Electrons at fillings 1/4, 3/8 and 5/7 of a Landau level that is 90% n = 1 and 10% n = 0, with Rytova–Keldysh screening

Spin-polarized electrons on the infinite plane are confined to a Landau level that is 90% n = 1 and 10% n = 0, with ν particles per flux quantum. Lengths are in magnetic lengths ℓ, and energies in e²/ℓ. The sheet is polarizable, with screening length 3. The pair potential is v(r) = ∫₀^∞ exp(−z) dz/√(r² + 9z²), with transform v̂(k) = 2π/(k(1 + 3k)). The level's form factor is F = 1 − (9/20)x, with x = k². We bound ε, the least interaction energy per particle less the uniform mean field, in this projected model.

Bounds are rounded outwards: lower ones and their terms down, and upper ones (the trial states' energies) up. Gaps and percentages come from the printed numbers.

The guiding centres Rⱼ have a structure factor s = ⟨|Σⱼ exp(ik·Rⱼ)|²⟩/N ≥ 0, averaged over angles and without the mean density's peak. Write x = k² and [f] = ∫s f exp(−x/2) dx. A particle has on average aₘ = 2ν − 2(−1)ᵐ + [Lₘ] ≥ 0 partners of relative angular momentum m, with Laguerre's Lₘ(x). The statistics make aₘ = 0 for even m. Pairs of holes can't be negative in number either, so aₘ ≥ 8 − 4/ν for odd m. With U = (1 − (9/20)x)² v̂/(4π), ε = ε₀ + [U]/2, where ε₀ = −½∫U exp(−x/2) dx = −0.189372, rounded down. Since s ≥ 0, any W ≤ U has [W] ≤ [U]. A certificate is a W whose moment the constraints bound from below. Interval arithmetic proves each inequality for all x > 0.

Those are the pair constraints. For three-fermion operators O, ⟨O†O + OO†⟩ ≥ 0 gives matrix conditions on the same unknowns. T2 is for a pair with odd m and a hole with angular momentum j about it, up to some m + j. Its diagonal is aₘ/4 + [ψ] ≥ 1, where ψ = 2(i!/(i + l)!) xˡ Lᵢ⁽ˡ⁾(x)² exp(−x/2), i = min(m, j) and l = |m − j|. T1 is for three particles, up to some total angular momentum, and starts with 3a₁ + a₃ ≥ 16 − 16/(3ν).

ν = 1/4. Use T2 for m = 1 and j = 2, with ψ = x(2 − x)² exp(−x/2).
W = 0.017L₀ + 0.007925L₁ + 0.0081L₂ + 0.001L₃ + 0.0073ψ = 0.034025 − 0.027125x + 0.0111x²/2 − 0.001x³/6 + 0.0073ψ ≤ U

x | 0.5 | 1 | 2 | 4 | 7.3 | 12.3
U | 0.1361 | 0.0378 | 0.0007 | 0.0229 | 0.1061 | 0.2545
W | 0.0282 | 0.0167 | 0.0006 | 0.0195 | 0.1058 | 0.2502

So [W] = 0.03965 − 0.06805ν + 0.0061a₁ + 0.001a₃ + 0.0073(a₁/4 + [ψ] − 1), and ε ≥ −0.18938 + 0.01131 = −0.17807.

ν = 3/8. Use T2 for m = 1 and j = 2, with ψ = x(2 − x)² exp(−x/2). The optimum with pair constraints alone violates it, with a₁/4 + [ψ] = 0.726.
W = 0.01171L₀ + 0.0040075L₁ + 0.00716L₂ + 0.00085L₃ + 0.00583ψ = 0.0237275 − 0.0208775x + 0.00971x²/2 − 0.00085x³/6 + 0.00583ψ ≤ U

x | 0.5 | 1 | 2.3 | 4 | 6.7 | 12.4
U | 0.1361 | 0.0378 | 0.0001 | 0.0229 | 0.0895 | 0.2576
W | 0.0196 | 0.0111 | 0.0001 | 0.0215 | 0.0895 | 0.2571

So [W] ≥ 0.01757 + 0.00583(a₁/4 + [ψ] − 1) + 0.00085(3a₁ + a₃ − 16/9), and ε ≥ −0.18938 + 0.00878 = −0.18060.

ν = 5/7.
W = 0.02537L₀ + 0.01019L₁ + 0.01369L₂ + 0.00424L₃ + 0.00102L₄ + 0.00015L₅ = 0.05466 − 0.05512x + 0.03403x²/2 − 0.00982x³/6 + 0.00177x⁴/24 − 0.00015x⁵/120 ≤ U

x | 0.5 | 1 | 2.2 | 4 | 7.8 | 10 | 15 | 20.1
U | 0.1361 | 0.0378 | 6×10⁻⁶ | 0.0229 | 0.1203 | 0.1847 | 0.3382 | 0.4995
W | 0.0312 | 0.0150 | −0.00002 | 0.0193 | 0.1201 | 0.1808 | 0.3169 | 0.4670

So [W] ≥ 0.007906 + 0.01019(a₁ − 12/5) + 0.00424(a₃ − 12/5) + 0.00015(a₅ − 12/5), and ε ≥ −0.189372 + 0.003953 = −0.185419.

Upper bounds come from Hartree–Fock states. Uniform occupation gives νε₀, and each density wave adds its direct energy less its exchange.

State | ν = 1/4 | ν = 3/8 | ν = 5/7
uniform occupation | −0.0473 | −0.0710 | −0.13526
stripes | −0.1501 (period 5.4) | −0.1605 (period 5.1) | −0.17512 (period 5.2)
triangular Wigner crystal | −0.1650 | −0.1673 | −0.18006 (of holes)
triangular crystal of 2-particle bubbles | −0.1517 | −0.1659 | −0.17665 (of holes)
triangular crystal of 3-particle bubbles | −0.1287 | −0.1569 | −0.16939 (of holes)

Optimized lower bounds follow, first from the pair constraints up to a given m, and last with one group of them left out.

Constraints | ν = 1/4 | ν = 3/8 | ν = 5/7 | Time
s ≥ 0 alone | −0.1894 | −0.1894 | −0.18938 | –
m ≤ 1 | −0.1894 | −0.1894 | −0.18938 | 0.05 s
m ≤ 3 | −0.1785 | −0.1819 | −0.18560 | 0.06 s
m ≤ 5 | −0.1771 | −0.1819 | −0.18541 | 0.06 s
m ≤ 7 | −0.1771 | −0.1819 | −0.18532 | 0.07 s
m ≤ 11 | −0.1769 | −0.1817 | −0.18527 | 0.08 s
m ≤ 15 | −0.1768 | −0.1816 | −0.18523 | 0.1 s
m ≤ 19 | −0.1768 | −0.1816 | −0.18522 | 0.1 s
pairs and T1 to 15 | −0.1768 | −0.1809 | −0.18522 | 0.2 s
pairs and T2 to 4 | −0.1768 | −0.1807 | −0.18522 | 0.2 s
pairs and T2 to 10 | −0.1761 | −0.1787 | −0.18440 | 0.8 s
pairs and T1 to 15 and T2 to 16 | −0.1746 | −0.1775 | −0.18387 | 2.2 s
m ≤ 19 without the statistics' zeros | −0.1769 | −0.1818 | −0.18534 | –
m ≤ 19 without aₘ ≥ 0 | −0.1802 | −0.1817 | −0.18522 | –
m ≤ 19 without hole pairs | – | – | −0.18587 | –

With gaps relative to the best trial state's gain over uniform occupation:
At ν = 1/4, −0.1746 ≤ ε ≤ −0.1650 (8.2%); T1 and T2 close 19% of the gap that pairs leave.
At ν = 3/8, −0.1775 ≤ ε ≤ −0.1673 (11%); T1 and T2 close 29% of the gap that pairs leave.
At ν = 5/7, −0.18387 ≤ ε ≤ −0.18006 (8.5%); T1 and T2 close 26% of the gap that pairs leave.

The first amplitudes at the relaxations' optima are uncertified, and 0 means under 0.0005.

m | 1 | 3 | 5 | 7
pseudopotential Vₘ | 0.280 | 0.223 | 0.185 | 0.162
ν = 1/4: aₘ with pair constraints | 0 | 0 | 0.60 | 5.27
with T1 and T2 | 0 | 0 | 2.36 | 0.88
in the best trial state | 0.06 | 0.54 | 1.42 | 1.78
ν = 3/8: aₘ with pair constraints | 0.45 | 0 | 5.13 | 1.53
with T1 and T2 | 0.36 | 1.40 | 2.41 | 1.32
in the best trial state | 0.46 | 1.80 | 2.13 | 1.34
ν = 5/7: aₘ with pair constraints | 2.40 | 2.40 | 3.49 | 3.83
with T1 and T2 | 2.40 | 2.65 | 3.34 | 2.83
in the best trial state | 2.45 | 2.76 | 3.12 | 3.10